Bounds on the spin states of a tetrahedron of two-orbital ions with 11 electrons

The cluster has eight orbitals and 11 electrons, with model parameters in eV:
- ions A, B, C and D: orbitals a and b at ε = 0; U = 2, J = 0.3
Each atom has Σ εᵢnᵢ + U Σ nᵢ↑nᵢ↓, plus Kanamori's (U − 5J/2)nᵢnⱼ − 2J Sᵢ·Sⱼ + J(c†ᵢ↑c†ᵢ↓cⱼ↓cⱼ↑ + h.c.) for each pair of its orbitals. The hopping −t Σσ (c†ᵢσ cⱼσ + h.c.) has t = 0.4 for A(a)–B(a), B(a)–C(a), C(a)–D(a), A(a)–D(a), A(a)–C(a) and B(a)–D(a); t = 0.2 for A(b)–B(b), B(b)–C(b), C(b)–D(b), A(b)–D(b), A(b)–C(b) and B(b)–D(b).

E(S) is this finite model's lowest energy with total spin S, measured from 14.6 eV, the rounded minimum without hopping. Which spin is lowest, and how much of the Hilbert space does a proof need?

Bounds are rounded outwards (lower ones down, upper ones up, after a tiny safety margin that can shift even round values). Differences and percentages come from the printed numbers.

Write n(s) for an atom with n electrons and spin s. The atomic multiplets used below are
- A, B, C and D: 0(0) at 0; 1(1/2) at 0; 2(1) at 1.1; 2(0) at 1.7 and 2.3; 3(1/2) at 4.5; 4(0) at 9

Sort the states of spin S into classes by the multiplet on each atom, merging classes that differ by a symmetry of the bond pattern. If a state's parts have lengths xₖ, then ⟨H⟩ ≥ Σ fₖxₖ² − 2Σ τₖₗxₖxₗ, where fₖ is class k's atomic energy and τₖₗ, for l < k, is the norm of the hopping between two classes. So this comparison matrix's lowest eigenvalue bounds E(S) from below. H also conserves the parity of the electron count in each of {A(a), B(a), C(a), D(a)} and {A(b), B(b), C(b), D(b)}, so each parity sector can have its own matrix, and E(S) is at least the least of their bounds. Numerically a lowest state lies in (odd, even) for S = 1/2, 3/2 and 5/2. There the matrix has 14 classes for S = 1/2, eight classes for S = 3/2 and two classes for S = 5/2. Hopping within a class lowers f by the amount shown.

class | A B C D | f | τ to earlier rows, S = 1/2 | τ to earlier rows, S = 3/2 | τ to earlier rows, S = 5/2 | x² at the bound, S = 5/2 | true weight
1 | 3(1/2) 3(1/2) 3(1/2) 2(1) | 0 | 0.524 within | 0.600 within | 0.600 within | 0.721 | 0.745
2 | 3(1/2) 3(1/2) 3(1/2) 2(0) | 0.6 | 0.865 to 1, 0.600 within | 0.835 to 1, 0.300 within | no such state | – | –
3 | 4(0) 3(1/2) 2(1) 2(1) | 1.1 | 0.956 to 1, 0.564 within | 0.949 to 1, 0.628 within | 1.04 to 1, 0.674 within | 0.279 | 0.255
4 | 3(1/2) 3(1/2) 3(1/2) 2(0) | 1.2 | 0.721 to 1, 0.515 to 2, 0.400 within | 0.621 to 1, 0.642 to 2, 0.300 within | no such state | – | –
5 | 4(0) 3(1/2) 2(1) 2(0) | 1.7 | 0.752 to 1, 0.735 to 2, 0.447 to 3, 0.650 within | 0.752 to 1, 0.748 to 2, 0.500 to 3, 0.779 within | no such state | – | –
6 | 4(0) 3(1/2) 2(0) 2(0) | 2.3 | 1.04 to 2, 0.548 to 5, 0.789 within | no such state | no such state | – | –
7 | 4(0) 3(1/2) 2(1) 2(0) | 2.3 | 0.663 to 1, 0.400 to 3, 0.735 to 4, 0.224 to 5, 0.446 within | 0.663 to 1, 0.447 to 3, 0.748 to 4, 0.224 to 5, 0.611 within | no such state | – | –
8 | 4(0) 3(1/2) 2(0) 2(0) | 2.9 | 0.748 to 2, 0.766 to 4, 0.346 to 5, 0.316 to 6, 0.387 to 7, 0.704 within | no such state | no such state | – | –
9 | 4(0) 3(1/2) 3(1/2) 1(1/2) | 3.4 | 0.711 to 1, 0.548 to 2, 0.808 to 3, 0.490 to 4, 0.688 to 5, 0.671 to 6, 0.638 to 7, 0.766 to 8, 0.800 within | 0.576 to 1, 0.548 to 2, 0.693 to 3, 0.490 to 4, 0.867 to 5, 0.735 to 7, 0.800 within | no such state | – | –
10 | 4(0) 3(1/2) 2(0) 2(0) | 3.5 | 1.02 to 4, 0.245 to 7, 0.316 to 8, 0.490 to 9, 0.674 within | no such state | no such state | – | –
11 | 4(0) 4(0) 2(1) 1(1/2) | 4.5 | 0.800 to 3, 0.447 to 5, 0.200 to 7, 0.849 to 9, 0.200 within | 0.894 to 3, 0.447 to 5, 0.200 to 7, 0.849 to 9, 0.400 within | no such state | – | –
12 | 4(0) 4(0) 2(0) 1(1/2) | 5.1 | 0.693 to 5, 0.632 to 6, 0.400 to 8, 0.894 to 9, 0.387 to 11, 0.300 within | no such state | no such state | – | –
13 | 4(0) 4(0) 2(0) 1(1/2) | 5.7 | 0.346 to 7, 0.447 to 8, 0.894 to 9, 0.566 to 10, 0.173 to 11, 0.224 to 12, 0.200 within | no such state | no such state | – | –
14 | 4(0) 4(0) 3(1/2) 0(0) | 7.9 | 0.980 to 9, 0.245 to 11, 0.316 to 12, 0.283 to 13, 0.400 within | no such state | no such state | – | –

With their entries unrounded, the matrices' lowest eigenvalues are at least −3.293, −2.779 and −1.247. Next, keep all states below a cut in f. Alone they give an upper bound. Keeping their coupling to the rest, whose own block is replaced by floors from its comparison matrix, gives a lower bound. For S = 5/2 the cuts keep 32, 56 and 56 of 56 states. The last row is a verified diagonalization, and the others took 3.4 s in all.

method | E(1/2) | E(3/2) | E(5/2)
classes by charge alone | ≥ −2.259 | ≥ −2.110 | ≥ −1.312
classes by multiplet | ≥ −3.477 | ≥ −2.903 | ≥ −1.312
classes by multiplet and parity | ≥ −3.367 | ≥ −2.779 | ≥ −1.257
cut at 1 eV | [−2.426, −0.559] | [−2.141, −0.599] | [−1.257, −0.599]
cut at 3 eV | [−1.066, −1.009] | [−1.159, −1.110] | [−1.196, −1.195]
cut at 6 eV | [−1.034, −1.033] | [−1.139, −1.138] | [−1.196, −1.195]
all states | [−1.0339, −1.0338] | [−1.1383, −1.1382] | [−1.1951, −1.1950]

For S = 5/2 the multiplet bound in the sector shown misses the last row's upper end by 0.052 eV, or 4.4% of |E(5/2)|, which measures the gain from hopping. Making the true state's couplings between classes all negative changes nothing, so the slack comes from its parts not attaining the norms and floors. Finer classes needn't help: for S = 1/2 and 3/2, splitting the charge classes by multiplet lowers the bound. The ground state is a sextet, and the quartet is 56.7 to 56.9 meV higher. Given its upper bound, the rows down to the cut at 3 eV already exclude the other spins shown. Comparing the bounds by multiplet and parity with each other would wrongly favour S = 1/2.

With every hopping scaled, the bound by multiplet and parity and a numerical eigenvector give these brackets.

factor | E(1/2) | E(3/2) | E(5/2) | width/|E(5/2)|
0.25 | [−0.386, −0.165] | [−0.353, −0.210] | [−0.2092, −0.2062] | 1.5%
0.5 | [−1.197, −0.403] | [−1.030, −0.491] | [−0.512, −0.496] | 3.2%
1.5 | [−5.788, −1.754] | [−4.705, −1.859] | [−2.076, −1.950] | 6.5%
2 | [−8.294, −2.569] | [−6.692, −2.628] | [−2.920, −2.726] | 7.1%